24 + 2 + 3 unequal charges on the sphere S² with the inverse-cube repulsion 1/r³

29 classical particles lie on the unit sphere in ℝ³: 24 of kind A with charge q = 1, 2 of kind B with charge q = 2 and 3 of kind C with charge q = 4. A pair at chord distance r has the energy qq′ times 1/r³. Enclose the lowest total energy E₀.

Bounds are rounded outwards (lower ones down, upper ones up). Unless stated otherwise, gaps come from the printed bounds.

With t = x·y = 1 − r²/2, two unit charges have f(t) = 1/(2 − 2t)^(3/2). The zonal polynomials of S² are P₁ = t, P₂ = (3t² − 1)/2, P₃ = (5t³ − 3t)/2, P₄ = (35t⁴ − 30t² + 3)/8, … By the addition theorem, Σ_ij z_i z_j P_k(t_ij) ≥ 0 for any weights z.

First take z = q. Then any h = Σ c_k P_k ≤ f with c₁, c₂, … ≥ 0 gives E₀ ≥ [1600c₀ − 80h(1)]/2, as Σq = 40 and Σq² = 80. That is the Delsarte–Yudin problem for M = 20 equal particles. If their low multipoles vanished, a particle's partners would have Σ t^j = M⟨t^j⟩ − 1, with the uniform average ⟨t^j⟩, that is −1, 5.6667, −1, 3, −1, 1.8571, … The best h of degree m touches f at the nodes t of their Gauss or Radau rule, with weights w, and proves 40 Σ w f. The table uses the unrounded t and w.
m | t (w) | f(t) | lower bound
1 | −1/19 (19) | 0.3274 | 248
2 | −1 (4.71), 7/27 (14.29) | 0.1250, 0.5546 | 340
3 | −0.606 (9.33), 0.481 (9.67) | 0.1737, 0.9460 | 430
4 | −1 (2.04), −0.347 (9.46), 0.576 (7.5) | 0.1250, 0.2261, 1.280 | 479
5 | −0.801 (4.92), −0.107 (8.09), 0.635 (5.99) | 0.1463, 0.3035, 1.605 | 511.7
6 | −1 (1), −0.655 (5.44), 0 (7.11), 0.655 (5.44) | 0.1250, 0.1661, 0.3536, 1.742 | 521.1

A single h touches f at the same t for all pairs, whatever their charges. Instead give pairs of the kinds a and b their own h_ab = c_ab + Σ G_k[a, b] P_k ≤ f. If the matrices G_k are positive semidefinite, each multipole term T_k = ½ Σ_ij q_i q_j G_k[a_i, a_j] P_k(t_ij) is nonnegative, and E is a constant plus Σ_pairs qq′(f − h_ab) + Σ T_k. A certificate of degree 3, checked in interval arithmetic, is
h_AA = 0.729 + 1.46 P₁ + 1.2 P₂ + 0.75 P₃
h_AB = 0.718 + 1.33 P₁ + 1.04 P₂ + 0.59 P₃
h_AC = 0.689 + 1.16 P₁ + 0.84 P₂ + 0.41 P₃
h_BB = 0.703 + 1.23 P₁ + 0.92 P₂ + 0.48 P₃
h_BC = 0.665 + 1.06 P₁ + 0.73 P₂ + 0.32 P₃
h_CC = 0.625 + 0.93 P₁ + 0.59 P₂ + 0.23 P₃
The G_k pass an exact positivity test, with determinants 0.00021, 4.0×10⁻⁵, 6.5×10⁻⁵. The constant is qq′c_ab for each pair, less ½q² Σ_k G_k[a, a] for each particle:
E₀ ≥ 276 × 0.729 + 96 × 0.718 + 288 × 0.689 + 4 × 0.703 + 48 × 0.665 + 48 × 0.625 − 12 × 3.41 − 4 × 2.63 − 24 × 1.75 = 439.856.

Semidefinite programs give the best certificates. The middle columns are the dual optimum's nearest shell with at least 0.05 partners, as t (partners), and are uncertified.
degree | A around A | A around B | A around C | B around B | B around C | C around C | lower bound | seconds
1 | −0.004 (23) | −0.03 (24) | −0.079 (24) | −0.056 (1) | −0.106 (2) | −0.158 (2) | 249 | 0.1
2 | 0.323 (16.74) | 0.289 (17.45) | 0.223 (19.79) | 0.252 (1) | 0.183 (1.55) | 0.108 (0.93) | 344 | 0.2
3 | 0.557 (11.59) | 0.515 (11.44) | 0.437 (12.87) | 0.469 (1) | 0.385 (1.03) | 0.287 (0.87) | 441 | 0.2
6 | 0.769 (5.45) | 0.713 (5.29) | 0.606 (8.46) | 0.646 (0.95) | 0.516 (0.69) | −0.126 (1.08) | 575.3 | 0.4
9 | 0.795 (3.98) | 0.736 (6.65) | 0.667 (7.07) | −0.534 (0.47) | 0.054 (1.71) | −0.041 (0.31) | 598.84 | 0.7
15 | 0.796 (3.94) | 0.741 (6.41) | 0.667 (7.06) | 0.233 (0.16) | 0.051 (1.54) | −0.179 (0.24) | 599.49 | 1.2
24 | 0.796 (3.93) | 0.741 (6.41) | 0.667 (7.05) | 0.239 (0.21) | 0.045 (1.58) | −0.182 (0.27) | 599.53 | 2.5

The best of 800 numerical descents (point group C1) has its nearest pairs in these ranges (up to four in a row).
pairs | t (partners) | energy of all such pairs
A around A | 0.83 to 0.68 (4.17), 0.6 to −0.99 (18.83) | 279.556
A around B | 0.76 to 0.73 (5), 0.34 to 0.21 (5), −0.12 to −0.21 (3.5), −0.32 to −0.43 (4) | 77.709
A around C | 0.69 to 0.64 (6.33), 0.32 (0.33), 0.26 to 0.01 (5.67), −0.11 to −0.12 (1) | 200.527
B around B | 0.27 (1) | 2.248
B around C | 0.59 to 0.58 (0.67), 0.12 to 0.1 (0.67), −0.52 (0.33), −0.91 (0.33) | 30.461
C around C | −0.02 to −0.04 (1.33), −0.88 (0.67) | 13.079
So 599.53 ≤ E₀ ≤ 603.58. Relative to the upper bound, the gap is 14% with a single h of degree 6, and with matrices 59% at degree 1, 43% at 2, 27% at 3, 4.7% at 6, 0.79% at 9, 0.68% at 15 and 0.67% at 24.

From unrounded values, the last gap comes from f − h on AA pairs (36%), f − h on BC pairs (11%), T₁₀ (6%), T₁ (6%) and other terms, each no larger (41% in all). In the degree-24 certificate, the top eigenvectors of G₁, G₂, …, times the charges, weight a C 2.63, 2.25, 1.84, 1.38, 0.89, 0.35, −0.25, −0.99 times as much as an A, against the charge ratio 4.